Raising a lower bound one three-body moment at a time: one C–C π bond and one C–C σ bond of cis-hex-3-ene-1,5-diyne with its C4–C5 bond stretched to 1.65 Å

cis-hex-3-ene-1,5-diyne (C₆H₄, SMILES C#C/C=C\C#C, with its heavy atoms numbered from the left), with its C4–C5 bond stretched from 1.41 to 1.65 Å. Bond lengths in Å: C5–C6 1.20. We keep 4 electrons in 4 localized RHF/6-31G orbitals, and freeze the other 36. Filled in the mean field: 1 = σ(C4–C5), 2 = π(C5–C6). Empty: 3 = σ*(C4–C5), 4 = π*(C5–C6).

Let a_p and b_p remove an up and a down electron from orbital p, and E_pq = a_p†a_q + b_p†b_q. Then H = Σ h_pq E_pq + ½ Σ (pq|rs) (E_pq E_rs − δ_qr E_ps) is defined by these rounded integrals, with h_pq = h_qp and (pq|rs) = (qp|rs) = (rs|pq). Any others are set to zero. That can drop small repulsion integrals, apart from their mean field, which we add to h. With that and the rounding, this H is only a model of the active space. Energies are in millihartree.
h11 = −2053, h22 = −1576, h33 = −1266, h44 = −1263, h13 = 177, h24 = −216, h34 = −2
(11|11) = 643, (11|22) = 359, (11|33) = 618, (11|44) = 393, (22|22) = 476, (22|33) = 349, (22|44) = 487, (33|33) = 647, (33|44) = 383, (44|44) = 521
(12|12) = 20, (13|13) = 159, (14|14) = 30, (23|23) = 14, (24|24) = 141, (34|34) = 24
(11|13) = −20, (11|24) = 119, (11|34) = −2, (22|13) = −86, (33|13) = 15, (33|24) = 115, (33|34) = −2, (44|13) = −100, (44|24) = 6
(12|14) = 23, (12|23) = −15, (12|34) = −20, (13|24) = −40, (14|23) = −18, (14|34) = −26, (23|34) = 17

E₀ is the lowest energy of this finite-basis H for N↑ = 2 up and N↓ = 2 down electrons. Write u_p = a_p†a_p and d_p = b_p†b_p for the occupations. ⟨H⟩ is linear in the moments, the expectation values of normal-ordered products, which make up the reduced density matrices (RDMs). As H is real, we can take the state to be real, so that a product and its adjoint have the same moment. We also average every state over exchanging up and down, so that ⟨d1⟩ = ⟨u1⟩ and so on. Minimizing ⟨H⟩ over all values of the moments that meet a chosen set of necessary conditions is a semidefinite program, and gives a lower bound (the variational 2-RDM method, or bootstrap).

The N-representability conditions that we impose are:
- Sum rules: ⟨(N↑ − 2)X⟩ = ⟨(N↓ − 2)X⟩ = 0, where X is 1, a_p†a_q or b_p†b_q.
- Products of occupations have the moments of some probability distribution over determinants. Any other moment has the box bounds ±0.5.
- The square O†O has ⟨O†O⟩ ≥ 0 for every real combination O of the operators in a chosen basis, so that their moment matrix ⟨A†B⟩ is positive semidefinite. It has a block for each way of changing N↑ and N↓, up to exchanging them: a†a (with b†b and 1), a†b, aa, ba, a†a†, a†b†, a and a†. Complete blocks give the P (pair), Q (hole pair) and G (particle–hole) conditions.

This H is small enough to diagonalize, so we do that first. To make a trial state, we take the main kets of the exact lowest state, and optimize and round their amplitudes. This trial state, which we don't normalize, gives an upper bound. In its kets, pq creates the singlet pair a_p†b_q† + a_q†b_p†, and pp creates a_p†b_p†.
ψ = 50|11 22⟩ − 9|11 44⟩ − 5|22 33⟩ − |12 34⟩ + |33 44⟩
Its energy is U ≈ −4786.465, and its correlation energy, counted from its first ket, is 43. The orbitals hold 1.98, 1.94, 0.02 and 0.06 electrons. By the gap we mean U minus the lower bound, and by a gain or loss a rise or fall of the lower bound.

Let T be a product that moves one or two electrons, and let Π project on a pattern of occupations of some spin orbitals that T leaves alone, its spectators. The Cauchy–Schwarz inequality gives |⟨ΠT⟩| ≤ √(⟨ΠT†T⟩⟨ΠTT†⟩), which is the condition from a 2×2 moment matrix. For T = a1†a2, say, T†T = u2(1 − u1) and TT† = u1(1 − u2). So the right side has the probabilities of the determinants that ΠT acts on and leads to, and our distribution gives both. With one spectator for a T that moves two electrons, or two for a T that moves one, the left sides for all the patterns share a single new three-body moment z: the average of T times the spectators' occupations. Each confines z to an interval, and if the intervals don't meet, the minimizer is ruled out.

We start with these operators in the basis:
Complete blocks: a†a†, a†b†
The bound is then −4927.3.

At each step we add one three-body moment with its inequalities. A candidate's conflict is the highest lower end of its intervals minus the lowest upper end, which is never positive in a true state. We work it out for every new moment whose patterns can all occur. Where it is positive, we shortlist the moments with the largest conflicts, the best by a cheap score that uses ψ, and a few at random. We try each candidate by solving again, and keep the best. Those that we show or work through are picked afterwards: the winner, and a random sample of the others. Choices are made before rounding, and ties or very near ties are broken arbitrarily. Gains, losses and computed bounds follow from the rounded gaps, so a very small gain or loss shows as zero. Moments, matrix entries, weights and other diagnostics are each rounded from unrounded values, so they can disagree in the last digits, or show as zero when small. Numbers are computed in floating point unless they are called proved. Proved bounds are rounded outwards, and the windows between them come from the printed numbers, as do percentages. By the minimizer we mean the optimal moments, taken near their analytic centre if they aren't unique.

Step 1. The gap is 140.8. We try 17 candidates, and show 9.
The off-diagonal moments that lower the minimizer's energy most, relative to ψ, are ⟨d3a2†a4⟩ = −0.15 (0.00 in ψ; coefficient 460 in ⟨H⟩, counting every term with this moment), ⟨a2†a4⟩ = 0.06 (0.00 in ψ; coefficient −864 in ⟨H⟩), ⟨d4a1†a3⟩ = 0.12 (0.00 in ψ; coefficient −400 in ⟨H⟩) and ⟨a3†b4†b3a4⟩ = −0.5 (0.00 in ψ; coefficient 48 in ⟨H⟩).
The minimizer's likeliest determinants, leaving out mirror images, have these probabilities (and in ψ): u1u2d1d2 0.91 (0.96), u1u4d1d4 0.033 (0.031), u2u3d2d4 0.010 (0.0000), u1u2d3d4 0.0084 (0.0000), u1u3d1d4 0.0046 (0.0000), u1u2d1d4 0.0029 (0.0000), u3u4d3d4 0.0018 (0.0004).
(a) Take T = a2†a4 and z = ⟨u1d4T⟩. The minimizer has ⟨T⟩ = 0.059 (0.00 in ψ; coefficient −864 in ⟨H⟩), ⟨u1T⟩ = 0.060 (0.00 in ψ; coefficient 384 in ⟨H⟩) and ⟨d4T⟩ = 0.172 (0.00 in ψ; coefficient 24 in ⟨H⟩).
For u1 = 1 and d4 = 1, |z| ≤ √(0.033 × 0.0112) = 0.019.
For u1 = 1 and d4 = 0, |⟨u1T⟩ − z| ≤ √(0.00744 × 0.91) = 0.082, so −0.022 ≤ z ≤ 0.142.
For u1 = 0 and d4 = 1, |⟨d4T⟩ − z| ≤ √(0.0022 × 0.010) = 0.005, so 0.167 ≤ z ≤ 0.177.
For u1 = 0 and d4 = 0, |⟨T⟩ − ⟨u1T⟩ − ⟨d4T⟩ + z| ≤ √(0.0084 × 0) = 0.000, so 0.173 ≤ z ≤ 0.173.
The conflict is 0.154, and adding z gains 30.2.
(b) Take T = a2†a4 and z = ⟨d2d3T⟩. The minimizer has ⟨T⟩ = 0.059 (0.00 in ψ; coefficient −864 in ⟨H⟩), ⟨d2T⟩ = 0.035 (0.00 in ψ; coefficient 0 in ⟨H⟩) and ⟨d3T⟩ = −0.155 (0.00 in ψ; coefficient 460 in ⟨H⟩).
For d2 = 1 and d3 = 1, |z| ≤ √(0 × 0) = 0.000.
For d2 = 1 and d3 = 0, |⟨d2T⟩ − z| ≤ √(0.0116 × 0.923) = 0.103, so −0.068 ≤ z ≤ 0.138.
For d2 = 0 and d3 = 1, |⟨d3T⟩ − z| ≤ √(0.0064 × 0.0084) = 0.007, so −0.162 ≤ z ≤ −0.148.
For d2 = 0 and d3 = 0, |⟨T⟩ − ⟨d2T⟩ − ⟨d3T⟩ + z| ≤ √(0.033 × 0.0029) = 0.010, so −0.189 ≤ z ≤ −0.169.
The conflict is 0.169, and adding z gains 35.8.
Other candidates:
T | spectators | conflict | gain
a1†a2 | d1, d3 | 0.014 | 0.4
a2†a4 | u3, d4 | 0.15 | 30.2
a2†a4 | d3, d4 | 0.31 | 33.3
a3†a4 | d2, d4 | 0.31 | 1.3
a1†b3†b2a2 | u4 | 0.019 | 3.4
a3†b4†b3a4 | u1 | 0.49 | 9.2
a3†b4†b3a4 | u2 | 0.49 | 9.2
We keep T = a2†a4 with spectators d2 and d3.

Step 2. The gap is 105.0. We try 16 candidates, and show 10.
(a) Take T = a1†a3 and z = ⟨u4d3T⟩. The minimizer has ⟨T⟩ = −0.006 (0.000 in ψ; coefficient 708 in ⟨H⟩), ⟨u4T⟩ = −0.003 (0.0000 in ψ; coefficient −296 in ⟨H⟩) and ⟨d3T⟩ = −0.124 (0.00 in ψ; coefficient 60 in ⟨H⟩).
For u4 = 1 and d3 = 1, |z| ≤ √(0.0043 × 0.0055) = 0.005.
For u4 = 1 and d3 = 0, |⟨u4T⟩ − z| ≤ √(0.0033 × 0.018) = 0.008, so −0.011 ≤ z ≤ 0.005.
For u4 = 0 and d3 = 1, |⟨d3T⟩ − z| ≤ √(0 × 0.00052) = 0.000, so −0.124 ≤ z ≤ −0.124.
For u4 = 0 and d3 = 0, |⟨T⟩ − ⟨u4T⟩ − ⟨d3T⟩ + z| ≤ √(0.0125 × 0.941) = 0.108, so −0.229 ≤ z ≤ −0.013.
The conflict is 0.119, and adding z gains 19.4.
(b) Take T = a3†b3†b4a4 and z = ⟨u1T⟩. The minimizer has ⟨T⟩ = −0.50 (0.00 in ψ; coefficient 48 in ⟨H⟩).
For u1 = 1, |z| ≤ √(0.016 × 0) = 0.00.
For u1 = 0, |⟨T⟩ − z| ≤ √(0 × 0) = 0.00, so −0.50 ≤ z ≤ −0.50.
The conflict is 0.50, and adding z gains 21.4.
Other candidates:
T | spectators | conflict | gain
a1†a3 | u2, d3 | 0.12 | 19.4
a1†a3 | d1, d4 | 0.11 | 19.1
a1†a3 | d3, d4 | 0.21 | 20.3
a1†a4 | d1, d4 | 0.043 | 0.3
a3†a4 | d3, d4 | 0.80 | 2.1
a1†b1†b3a3 | u4 | 0.16 | 3.9
a1†b4†b3a4 | d1 | 0.033 | 0.5
a3†b4†b3a4 | u1 | 0.48 | 12.5
We keep T = a3†b3†b4a4 with spectator u1.

Step 3. The gap is 83.6. We try 16 candidates, and show 9.
Off the diagonal, the energy is lowered most by ⟨d4a1†a3⟩ = 0.10 (0.00 in ψ; coefficient −400 in ⟨H⟩), ⟨a3†b4†b3a4⟩ = −0.5 (0.00 in ψ; coefficient 48 in ⟨H⟩), ⟨a1†b1†b3a3⟩ = −0.17 (−0.10 in ψ; coefficient 318 in ⟨H⟩) and ⟨a1†b2†b4a3⟩ = 0.09 (0.02 in ψ; coefficient −160 in ⟨H⟩).
(a) Take T = a1†a3 and z = ⟨d1d3T⟩. The minimizer has ⟨T⟩ = −0.012 (0.000 in ψ; coefficient 708 in ⟨H⟩), ⟨d1T⟩ = 0.005 (0.000 in ψ; coefficient −80 in ⟨H⟩) and ⟨d3T⟩ = −0.115 (0.00 in ψ; coefficient 60 in ⟨H⟩).
For d1 = 1 and d3 = 1, |z| ≤ √(0 × 0.0024) = 0.000.
For d1 = 1 and d3 = 0, |⟨d1T⟩ − z| ≤ √(0.00091 × 0.96) = 0.030, so −0.025 ≤ z ≤ 0.035.
For d1 = 0 and d3 = 1, |⟨d3T⟩ − z| ≤ √(0.0080 × 0.00091) = 0.003, so −0.118 ≤ z ≤ −0.112.
For d1 = 0 and d3 = 0, |⟨T⟩ − ⟨d1T⟩ − ⟨d3T⟩ + z| ≤ √(0.012 × 0) = 0.000, so −0.098 ≤ z ≤ −0.098.
The conflict is 0.112, and adding z gains 17.1.
(b) Take T = a3†b4†b3a4 and z = ⟨u1T⟩. The minimizer has ⟨T⟩ = −0.50 (0.00 in ψ; coefficient 48 in ⟨H⟩).
For u1 = 1, |z| ≤ √(0.0024 × 0.0024) = 0.00.
For u1 = 0, |⟨T⟩ − z| ≤ √(0.012 × 0.012) = 0.01, so −0.51 ≤ z ≤ −0.49.
The conflict is 0.49, and adding z gains 12.0.
Other candidates:
T | spectators | conflict | gain
a1†a3 | u2, d3 | 0.11 | 16.5
a1†a3 | d2, d3 | 0.11 | 16.8
a1†a4 | u3, d3 | 0.059 | 0.7
a3†a4 | u2, d3 | 0.33 | 1.9
a3†a4 | d2, d3 | 0.33 | 1.9
a3†a4 | d3, d4 | 0.64 | 2.0
a1†b1†b3a3 | u4 | 0.16 | 4.3
We keep T = a1†a3 with spectators d1 and d3.

Step 4. The gap is 66.5. We try 14 candidates, and show 9.
The minimizer's likeliest determinants, leaving out mirror images, have these probabilities (and in ψ): u1u2d1d2 0.95 (0.96), u3u4d3d4 0.020 (0.0004), u1u4d1d4 0.014 (0.031), u2u3d2d4 0.0023 (0.0000), u1u3d1d4 0.0019 (0.0000), u1u2d3d4 0.0010 (0.0000), u1u4d2d3 0.0007 (0.0004).
(a) Take T = a2†b3†b4a4 and z = ⟨u3T⟩. The minimizer has ⟨T⟩ = 0.098 (0.00 in ψ; coefficient 0 in ⟨H⟩).
For u3 = 1, |z| ≤ √(0.000039 × 0.00074) = 0.000.
For u3 = 0, |⟨T⟩ − z| ≤ √(0.014 × 0) = 0.000, so 0.098 ≤ z ≤ 0.098.
The conflict is 0.098, and adding z gains 1.0.
(b) Take T = a3†b4†b3a4 and z = ⟨u1T⟩. The minimizer has ⟨T⟩ = −0.50 (0.00 in ψ; coefficient 48 in ⟨H⟩).
For u1 = 1, |z| ≤ √(0.0026 × 0.0019) = 0.00.
For u1 = 0, |⟨T⟩ − z| ≤ √(0.0023 × 0.0030) = 0.00, so −0.50 ≤ z ≤ −0.50.
The conflict is 0.50, and adding z gains 15.2.
Other candidates:
T | spectators | conflict | gain
a3†a4 | u1, d3 | 0.33 | 2.2
a3†a4 | u2, d3 | 0.33 | 2.2
a3†a4 | d1, d3 | 0.33 | 2.2
a3†a4 | d1, d4 | 0.33 | 2.2
a1†b1†b3a3 | u2 | 0.11 | 6.7
a1†b1†b3a3 | u4 | 0.11 | 6.7
a3†b4†b3a4 | u2 | 0.50 | 15.2
We keep T = a3†b4†b3a4 with spectator u1.

Step 5. The gap is 51.3. We try 14 candidates, and show 6.
Off the diagonal, the energy is lowered most by ⟨a1†b1†b3a3⟩ = −0.16 (−0.10 in ψ; coefficient 318 in ⟨H⟩), ⟨a1†b2†b4a3⟩ = 0.14 (0.02 in ψ; coefficient −160 in ⟨H⟩), ⟨a2†a4⟩ = 0.018 (0.000 in ψ; coefficient −864 in ⟨H⟩) and ⟨a1†a2†a4a3⟩ = 0.15 (0.00 in ψ; coefficient −88 in ⟨H⟩).
Take T = a1†b2†b4a3 and z = ⟨d3T⟩. The minimizer has ⟨T⟩ = 0.143 (0.02 in ψ; coefficient −160 in ⟨H⟩).
For d3 = 1, |z| ≤ √(0.022 × 0.00032) = 0.003.
For d3 = 0, |⟨T⟩ − z| ≤ √(0.00032 × 0.95) = 0.017, so 0.126 ≤ z ≤ 0.160.
The conflict is 0.123, and adding z gains 7.7.
Other candidates:
T | spectators | conflict | gain
a3†a4 | u1, d4 | 0.48 | 3.4
a3†a4 | u2, d4 | 0.48 | 3.4
a3†a4 | d1, d3 | 0.48 | 3.4
a3†a4 | d2, d3 | 0.47 | 3.4
a1†b3†b1a3 | u4 | 0.0023 | 0.5
We keep T = a1†b2†b4a3 with spectator d3.

Step 6. The gap is 43.6. We try 14 candidates, and show 6.
Take T = a2†b3†b4a3 and z = ⟨d1T⟩. The minimizer has ⟨T⟩ = −0.155 (0.00 in ψ; coefficient 68 in ⟨H⟩).
For d1 = 1, |z| ≤ √(0.0069 × 0) = 0.000.
For d1 = 0, |⟨T⟩ − z| ≤ √(0 × 0.0017) = 0.000, so −0.155 ≤ z ≤ −0.155.
The conflict is 0.155, and adding z gains 5.4.
Other candidates:
T | spectators | conflict | gain
a3†a4 | u1, d3 | 0.47 | 3.3
a3†a4 | u2, d3 | 0.47 | 3.3
a3†a4 | u2, d4 | 0.48 | 3.4
a3†a4 | d1, d3 | 0.48 | 3.3
a2†b3†b4a3 | u4 | 0.15 | 5.3
We keep T = a2†b3†b4a3 with spectator d1.

Step 7. The gap is 38.2. We try 15 candidates, and show 8.
Off the diagonal, the energy is lowered most by ⟨a1†b1†b3a3⟩ = −0.15 (−0.10 in ψ; coefficient 318 in ⟨H⟩), ⟨a2†a4⟩ = 0.015 (0.000 in ψ; coefficient −864 in ⟨H⟩), ⟨a1†a2†a4a3⟩ = 0.12 (0.00 in ψ; coefficient −88 in ⟨H⟩) and ⟨u2a1†a3⟩ = 0.04 (0.00 in ψ; coefficient −284 in ⟨H⟩).
The minimizer's likeliest determinants, leaving out mirror images, have these probabilities (and in ψ): u1u2d1d2 0.95 (0.96), u1u4d1d4 0.014 (0.031), u2u3d2d3 0.0090 (0.010), u3u4d3d4 0.0068 (0.0004), u1u4d3d4 0.0063 (0.0000), u2u3d3d4 0.0029 (0.0000), u2u3d2d4 0.0008 (0.0000).
(a) Take T = a3†a4 and z = ⟨d1d3T⟩. The minimizer has ⟨T⟩ = 0.00 (0.000 in ψ; coefficient −8 in ⟨H⟩), ⟨d1T⟩ = 0.00 (0.000 in ψ; coefficient −8 in ⟨H⟩) and ⟨d3T⟩ = 0.48 (0.00 in ψ; coefficient −8 in ⟨H⟩).
For d1 = 1 and d3 = 1, |z| ≤ √(0.00054 × 0.000023) = 0.00.
For d1 = 1 and d3 = 0, |⟨d1T⟩ − z| ≤ √(0.015 × 0.0013) = 0.00, so 0.00 ≤ z ≤ 0.00.
For d1 = 0 and d3 = 1, |⟨d3T⟩ − z| ≤ √(0.0078 × 0.012) = 0.01, so 0.47 ≤ z ≤ 0.49.
For d1 = 0 and d3 = 0, |⟨T⟩ − ⟨d1T⟩ − ⟨d3T⟩ + z| ≤ √(0.000034 × 0.00077) = 0.00, so 0.48 ≤ z ≤ 0.48.
The conflict is 0.48, and adding z gains 3.7.
(b) Take T = a3†a4 and z = ⟨d3d4T⟩. The minimizer has ⟨T⟩ = 0.00 (0.000 in ψ; coefficient −8 in ⟨H⟩), ⟨d3T⟩ = 0.48 (0.00 in ψ; coefficient −8 in ⟨H⟩) and ⟨d4T⟩ = −0.47 (0.00 in ψ; coefficient 0 in ⟨H⟩).
For d3 = 1 and d4 = 1, |z| ≤ √(0.0063 × 0.0030) = 0.00.
For d3 = 1 and d4 = 0, |⟨d3T⟩ − z| ≤ √(0.0020 × 0.0090) = 0.00, so 0.48 ≤ z ≤ 0.48.
For d3 = 0 and d4 = 1, |⟨d4T⟩ − z| ≤ √(0.014 × 0.0020) = 0.01, so −0.48 ≤ z ≤ −0.46.
For d3 = 0 and d4 = 0, |⟨T⟩ − ⟨d3T⟩ − ⟨d4T⟩ + z| ≤ √(0.00057 × 0.000025) = 0.00, so 0.01 ≤ z ≤ 0.01.
The conflict is 0.94, and adding z gains 3.6.
Other candidates:
T | spectators | conflict | gain
a3†a4 | u1, d3 | 0.48 | 3.7
a3†a4 | u2, d3 | 0.48 | 3.7
a3†a4 | d1, d4 | 0.47 | 3.6
a3†a4 | d2, d3 | 0.48 | 3.6
a3†a4 | d2, d4 | 0.48 | 3.7
a1†b4†b3a2 | d2 | 0.011 | 0.3
We keep T = a3†a4 with spectators d1 and d3.

Step 8. The gap is 34.5. We try 16 candidates, and show 7.
(a) Take T = a1†a2†a4a3 and z = ⟨d2T⟩. The minimizer has ⟨T⟩ = 0.124 (0.00 in ψ; coefficient −88 in ⟨H⟩).
For d2 = 1, |z| ≤ √(0.00310 × 0.95) = 0.054.
For d2 = 0, |⟨T⟩ − z| ≤ √(0.013 × 0.00055) = 0.003, so 0.121 ≤ z ≤ 0.127.
The conflict is 0.067, and adding z gains 3.0.
(b) Take T = a1†a2†a4a3 and z = ⟨d4T⟩. The minimizer has ⟨T⟩ = 0.124 (0.00 in ψ; coefficient −88 in ⟨H⟩).
For d4 = 1, |z| ≤ √(0.013 × 0.00053) = 0.003.
For d4 = 0, |⟨T⟩ − z| ≤ √(0.00311 × 0.95) = 0.054, so 0.070 ≤ z ≤ 0.178.
The conflict is 0.067, and adding z gains 2.9.
Other candidates:
T | spectators | conflict | gain
a1†a3 | d1, d2 | 0.034 | 0.5
a1†a3 | d1, d4 | 0.030 | 0.5
a1†a3 | d2, d3 | 0.028 | 0.4
a1†b3†b4a4 | d2 | 0.066 | 2.9
a1†b4†b3a4 | u2 | 0.090 | 2.4
We keep T = a1†a2†a4a3 with spectator d2.

Step 9. The gap is 31.5. We try 15 candidates, and show 9.
Off the diagonal, the energy is lowered most by ⟨a1†b1†b3a3⟩ = −0.15 (−0.10 in ψ; coefficient 318 in ⟨H⟩), ⟨a2†a4⟩ = 0.015 (0.000 in ψ; coefficient −864 in ⟨H⟩), ⟨a1†b4†b3a4⟩ = 0.11 (0.00 in ψ; coefficient −104 in ⟨H⟩) and ⟨a1†b2†b4a3⟩ = 0.07 (0.02 in ψ; coefficient −160 in ⟨H⟩).
(a) Take T = a2†a4 and z = ⟨u1d3T⟩. The minimizer has ⟨T⟩ = 0.015 (0.000 in ψ; coefficient −864 in ⟨H⟩), ⟨u1T⟩ = 0.005 (0.000 in ψ; coefficient 384 in ⟨H⟩) and ⟨d3T⟩ = −0.016 (0.000 in ψ; coefficient 460 in ⟨H⟩).
For u1 = 1 and d3 = 1, |z| ≤ √(0.0090 × 0.000015) = 0.000.
For u1 = 1 and d3 = 0, |⟨u1T⟩ − z| ≤ √(0.0201 × 0.938) = 0.137, so −0.132 ≤ z ≤ 0.142.
For u1 = 0 and d3 = 1, |⟨d3T⟩ − z| ≤ √(0.0062 × 0.017) = 0.010, so −0.026 ≤ z ≤ −0.006.
For u1 = 0 and d3 = 0, |⟨T⟩ − ⟨u1T⟩ − ⟨d3T⟩ + z| ≤ √(0.0038 × 0.0014) = 0.002, so −0.028 ≤ z ≤ −0.024.
The conflict is 0.024, and adding z gains 1.6.
(b) Take T = a1†b4†b3a4 and z = ⟨d1T⟩. The minimizer has ⟨T⟩ = 0.111 (0.00 in ψ; coefficient −104 in ⟨H⟩).
For d1 = 1, |z| ≤ √(0.000092 × 0.0046) = 0.001.
For d1 = 0, |⟨T⟩ − z| ≤ √(0.0062 × 0.000015) = 0.000, so 0.111 ≤ z ≤ 0.111.
The conflict is 0.110, and adding z gains 4.6.
Other candidates:
T | spectators | conflict | gain
a1†a3 | d3, d4 | 0.030 | 0.3
a3†a4 | u2, d4 | 0.0048 | 0.0
a1†b3†b4a4 | u2 | 0.057 | 2.9
a1†b3†b4a4 | u3 | 0.057 | 2.9
a1†b3†b4a4 | d2 | 0.057 | 2.9
a1†b4†b3a4 | u2 | 0.11 | 4.3
a1†b4†b3a4 | d2 | 0.11 | 4.6
We keep T = a1†b4†b3a4 with spectator d1.

Step 10. The gap is 26.91. We try 16 candidates, and show 8.
The minimizer's likeliest determinants, leaving out mirror images, have these probabilities (and in ψ): u1u2d1d2 0.94 (0.96), u1u4d1d4 0.019 (0.031), u2u3d3d4 0.0070 (0.0000), u2u3d2d3 0.0053 (0.010), u1u4d3d4 0.0040 (0.0000), u1u3d1d4 0.0036 (0.0000), u3u4d3d4 0.0016 (0.0004).
(a) Take T = a2†a4 and z = ⟨u1d3T⟩. The minimizer has ⟨T⟩ = 0.024 (0.000 in ψ; coefficient −864 in ⟨H⟩), ⟨u1T⟩ = 0.014 (0.000 in ψ; coefficient 384 in ⟨H⟩) and ⟨d3T⟩ = −0.015 (0.000 in ψ; coefficient 460 in ⟨H⟩).
For u1 = 1 and d3 = 1, |z| ≤ √(0.0086 × 0.000035) = 0.001.
For u1 = 1 and d3 = 0, |⟨u1T⟩ − z| ≤ √(0.0200 × 0.940) = 0.137, so −0.123 ≤ z ≤ 0.151.
For u1 = 0 and d3 = 1, |⟨d3T⟩ − z| ≤ √(0.0087 × 0.012) = 0.010, so −0.025 ≤ z ≤ −0.005.
For u1 = 0 and d3 = 0, |⟨T⟩ − ⟨u1T⟩ − ⟨d3T⟩ + z| ≤ √(0.0043 × 0.0011) = 0.002, so −0.027 ≤ z ≤ −0.023.
The conflict is 0.022, and adding z gains 1.22.
(b) Take T = a1†b2†b3a4 and z = ⟨d1T⟩. The minimizer has ⟨T⟩ = 0.067 (0.02 in ψ; coefficient −72 in ⟨H⟩).
For d1 = 1, |z| ≤ √(0.00016 × 0.94) = 0.012.
For d1 = 0, |⟨T⟩ − z| ≤ √(0.0019 × 0.000069) = 0.000, so 0.067 ≤ z ≤ 0.067.
The conflict is 0.055, and adding z gains 0.99.
Other candidates:
T | spectators | conflict | gain
a1†a3 | d1, d2 | 0.029 | 0.30
a2†a4 | d1, d3 | 0.022 | 3.31
a2†a4 | d3, d4 | 0.021 | 1.78
a1†b2†b3a4 | d4 | 0.054 | 0.99
a1†b3†b4a4 | u2 | 0.059 | 2.81
a1†b3†b4a4 | d2 | 0.059 | 2.80
We keep T = a2†a4 with spectators d1 and d3.

Step 11. The gap is 23.60. We try 15 candidates, and show 8.
Off the diagonal, the energy is lowered most by ⟨a1†b1†b3a3⟩ = −0.14 (−0.10 in ψ; coefficient 318 in ⟨H⟩), ⟨a1†b3†b4a4⟩ = 0.07 (0.00 in ψ; coefficient −104 in ⟨H⟩), ⟨a1†b2†b4a3⟩ = 0.06 (0.02 in ψ; coefficient −160 in ⟨H⟩) and ⟨a1†a2†a4a3⟩ = 0.07 (0.00 in ψ; coefficient −88 in ⟨H⟩).
(a) Take T = a1†b1†b3a3 and z = ⟨u2T⟩. The minimizer has ⟨T⟩ = −0.139 (−0.10 in ψ; coefficient 318 in ⟨H⟩).
For u2 = 1, |z| ≤ √(0.00111 × 0.94) = 0.032.
For u2 = 0, |⟨T⟩ − z| ≤ √(0.0015 × 0.017) = 0.005, so −0.144 ≤ z ≤ −0.134.
The conflict is 0.102, and adding z gains 5.67.
(b) Take T = a1†b3†b4a4 and z = ⟨d2T⟩. The minimizer has ⟨T⟩ = 0.069 (0.00 in ψ; coefficient −104 in ⟨H⟩).
For d2 = 1, |z| ≤ √(0.0046 × 0.000066) = 0.001.
For d2 = 0, |⟨T⟩ − z| ≤ √(0.0036 × 0.00049) = 0.001, so 0.068 ≤ z ≤ 0.070.
The conflict is 0.067, and adding z gains 2.98.
Other candidates:
T | spectators | conflict | gain
a3†a4 | u1, d2 | 0.014 | 0.03
a1†b2†b1a3 | d4 | 0.00045 | 0.00
a1†b2†b3a4 | d4 | 0.058 | 1.82
a2†b2†b4a4 | u1 | 0.035 | 1.02
a2†b2†b4a4 | u3 | 0.035 | 1.02
a1†b3†b4a4 | u2 | 0.068 | 3.08
We keep T = a1†b1†b3a3 with spectator u2.

Step 12. The gap is 17.93. We try 14 candidates, and show 10.
(a) Take T = a1†b3†b4a4 and z = ⟨u2T⟩. The minimizer has ⟨T⟩ = 0.057 (0.00 in ψ; coefficient −104 in ⟨H⟩).
For u2 = 1, |z| ≤ √(0.0000079 × 0.00045) = 0.000.
For u2 = 0, |⟨T⟩ − z| ≤ √(0.0037 × 0.000087) = 0.001, so 0.056 ≤ z ≤ 0.058.
The conflict is 0.056, and adding z gains 2.64.
(b) Take T = a2†b4†b3a3 and z = ⟨u1T⟩. The minimizer has ⟨T⟩ = −0.051 (0.00 in ψ; coefficient 68 in ⟨H⟩).
For u1 = 1, |z| ≤ √(0.000087 × 0.000028) = 0.000.
For u1 = 0, |⟨T⟩ − z| ≤ √(0.0034 × 0.0000079) = 0.000, so −0.051 ≤ z ≤ −0.051.
The conflict is 0.051, and adding z gains 1.51.
Other candidates:
T | spectators | conflict | gain
a2†a3 | d1, d4 | 0.0086 | 0.00
a2†a4 | u3, d1 | 0.0039 | 0.04
a1†b2†b3a4 | u2 | 0.053 | 1.63
a1†b2†b3a4 | u3 | 0.053 | 1.63
a1†b3†b4a4 | u3 | 0.057 | 2.64
a1†b3†b4a4 | d2 | 0.056 | 2.58
a2†b4†b3a3 | u4 | 0.051 | 1.51
a2†b4†b3a3 | d1 | 0.051 | 1.51
We keep T = a1†b3†b4a4 with spectator u2.

Step 13. The gap is 15.29. We try 15 candidates, and show 6.
Off the diagonal, the energy is lowered most by ⟨a1†b2†b4a3⟩ = 0.06 (0.02 in ψ; coefficient −160 in ⟨H⟩), ⟨d2a1†a3⟩ = 0.015 (0.000 in ψ; coefficient −344 in ⟨H⟩), ⟨a1†a2†a4a3⟩ = 0.06 (0.00 in ψ; coefficient −88 in ⟨H⟩) and ⟨a1†b1†b3a3⟩ = −0.113 (−0.099 in ψ; coefficient 318 in ⟨H⟩).
The minimizer's likeliest determinants, leaving out mirror images, have these probabilities (and in ψ): u1u2d1d2 0.95 (0.96), u1u4d1d4 0.024 (0.031), u2u3d2d3 0.0079 (0.010), u2u3d3d4 0.0035 (0.0000), u1u4d3d4 0.0033 (0.0000), u1u3d1d4 0.0032 (0.0000), u1u2d1d3 0.0005 (0.0000).
(a) Take T = a1†b2†b3a4 and z = ⟨d1T⟩. The minimizer has ⟨T⟩ = 0.059 (0.02 in ψ; coefficient −72 in ⟨H⟩).
For d1 = 1, |z| ≤ √(0.00011 × 0.95) = 0.010.
For d1 = 0, |⟨T⟩ − z| ≤ √(0.0000015 × 0.000024) = 0.000, so 0.059 ≤ z ≤ 0.059.
The conflict is 0.049, and adding z gains 1.48.
(b) Take T = a2†b2†b4a4 and z = ⟨u3T⟩. The minimizer has ⟨T⟩ = −0.188 (−0.174 in ψ; coefficient 282 in ⟨H⟩).
For u3 = 1, |z| ≤ √(0.0033 × 0.0079) = 0.005.
For u3 = 0, |⟨T⟩ − z| ≤ √(0.0273 × 0.946) = 0.161, so −0.349 ≤ z ≤ −0.027.
The conflict is 0.022, and adding z gains 0.43.
Other candidates:
T | spectators | conflict | gain
a1†b2†b3a4 | u2 | 0.054 | 1.67
a2†b2†b4a4 | u1 | 0.022 | 0.43
a2†b4†b3a3 | d1 | 0.052 | 1.54
a2†b4†b3a3 | d2 | 0.052 | 1.54
We keep T = a1†b2†b3a4 with spectator u2.

Step 14. The gap is 13.62. We try 16 candidates, and show 9.
(a) Take T = a1†a3 and z = ⟨d1d2T⟩. The minimizer has ⟨T⟩ = 0.0164 (0.000 in ψ; coefficient 708 in ⟨H⟩), ⟨d1T⟩ = 0.0186 (0.000 in ψ; coefficient −80 in ⟨H⟩) and ⟨d2T⟩ = 0.0095 (0.000 in ψ; coefficient −344 in ⟨H⟩).
For d1 = 1 and d2 = 1, |z| ≤ √(0.0000020 × 0.95) = 0.0014.
For d1 = 1 and d2 = 0, |⟨d1T⟩ − z| ≤ √(0.00372 × 0.0271) = 0.0100, so 0.0086 ≤ z ≤ 0.0286.
For d1 = 0 and d2 = 1, |⟨d2T⟩ − z| ≤ √(0.0125 × 0.00027) = 0.0018, so 0.0077 ≤ z ≤ 0.0113.
For d1 = 0 and d2 = 0, |⟨T⟩ − ⟨d1T⟩ − ⟨d2T⟩ + z| ≤ √(0.00126 × 0.0035) = 0.0021, so 0.0096 ≤ z ≤ 0.0138.
The conflict is 0.0082, and adding z gains 0.03.
(b) Take T = a2†b4†b3a3 and z = ⟨u1T⟩. The minimizer has ⟨T⟩ = −0.052 (0.00 in ψ; coefficient 68 in ⟨H⟩).
For u1 = 1, |z| ≤ √(0.00014 × 0.00022) = 0.000.
For u1 = 0, |⟨T⟩ − z| ≤ √(0.0013 × 0.000010) = 0.000, so −0.052 ≤ z ≤ −0.052.
The conflict is 0.052, and adding z gains 1.55.
Other candidates:
T | spectators | conflict | gain
a2†a3 | u1, d3 | 0.018 | 0.00
a2†a3 | d3, d4 | 0.035 | 0.00
a2†b2†b4a4 | u1 | 0.024 | 0.43
a2†b2†b4a4 | u3 | 0.024 | 0.43
a1†b3†b1a4 | d2 | 0.0059 | 0.02
a2†b4†b3a3 | d1 | 0.052 | 1.53
a2†b4†b3a3 | d2 | 0.052 | 1.53
We keep T = a2†b4†b3a3 with spectator u1.

With 14 three-body moments, the bound is −4798.54 and the gap is 12.07. We stop here to keep the program small. This is what each of the earlier moments is now worth:
T | spectators | gain when added | loss if removed now
a2†a4 | d2, d3 | 35.8 | 0.00
a3†b3†b4a4 | u1 | 21.4 | 17.9
a1†a3 | d1, d3 | 17.1 | 39.7
a3†b4†b3a4 | u1 | 15.2 | 22.8
a1†b2†b4a3 | d3 | 7.7 | 4.31
a2†b3†b4a3 | d1 | 5.4 | 9.60
a3†a4 | d1, d3 | 3.7 | 3.89
a1†a2†a4a3 | d2 | 3.0 | 3.87
a1†b4†b3a4 | d1 | 4.6 | 9.44
a2†a4 | d1, d3 | 3.31 | 7.64
a1†b1†b3a3 | u2 | 5.67 | 7.00
a1†b3†b4a4 | u2 | 2.64 | 2.69
a1†b2†b3a4 | u2 | 1.67 | 1.68
Adding all the 226 other such moments whose patterns can all occur would leave a gap of 8.00.
For comparison, complete P, Q and G conditions with our distribution over determinants but none of these inequalities would leave a gap of 2.787. Adding the T1 and T2 conditions as well, ⟨O†O + OO†⟩ ≥ 0 for every cubic O, would leave 0.792.

The sum-of-squares certificate for the conditions that we chose, rounded to rational numbers and verified in exact arithmetic, proves E₀ ≥ −4798.54.

With the trial state, we have proved −4798.54 ≤ E₀ ≤ −4786.46, a window of 12.08, or 28% of ψ's correlation energy. Our earlier diagonalization gave E₀ ≈ −4787.25, so the lower bound is off by 11.29 and the upper by 0.79.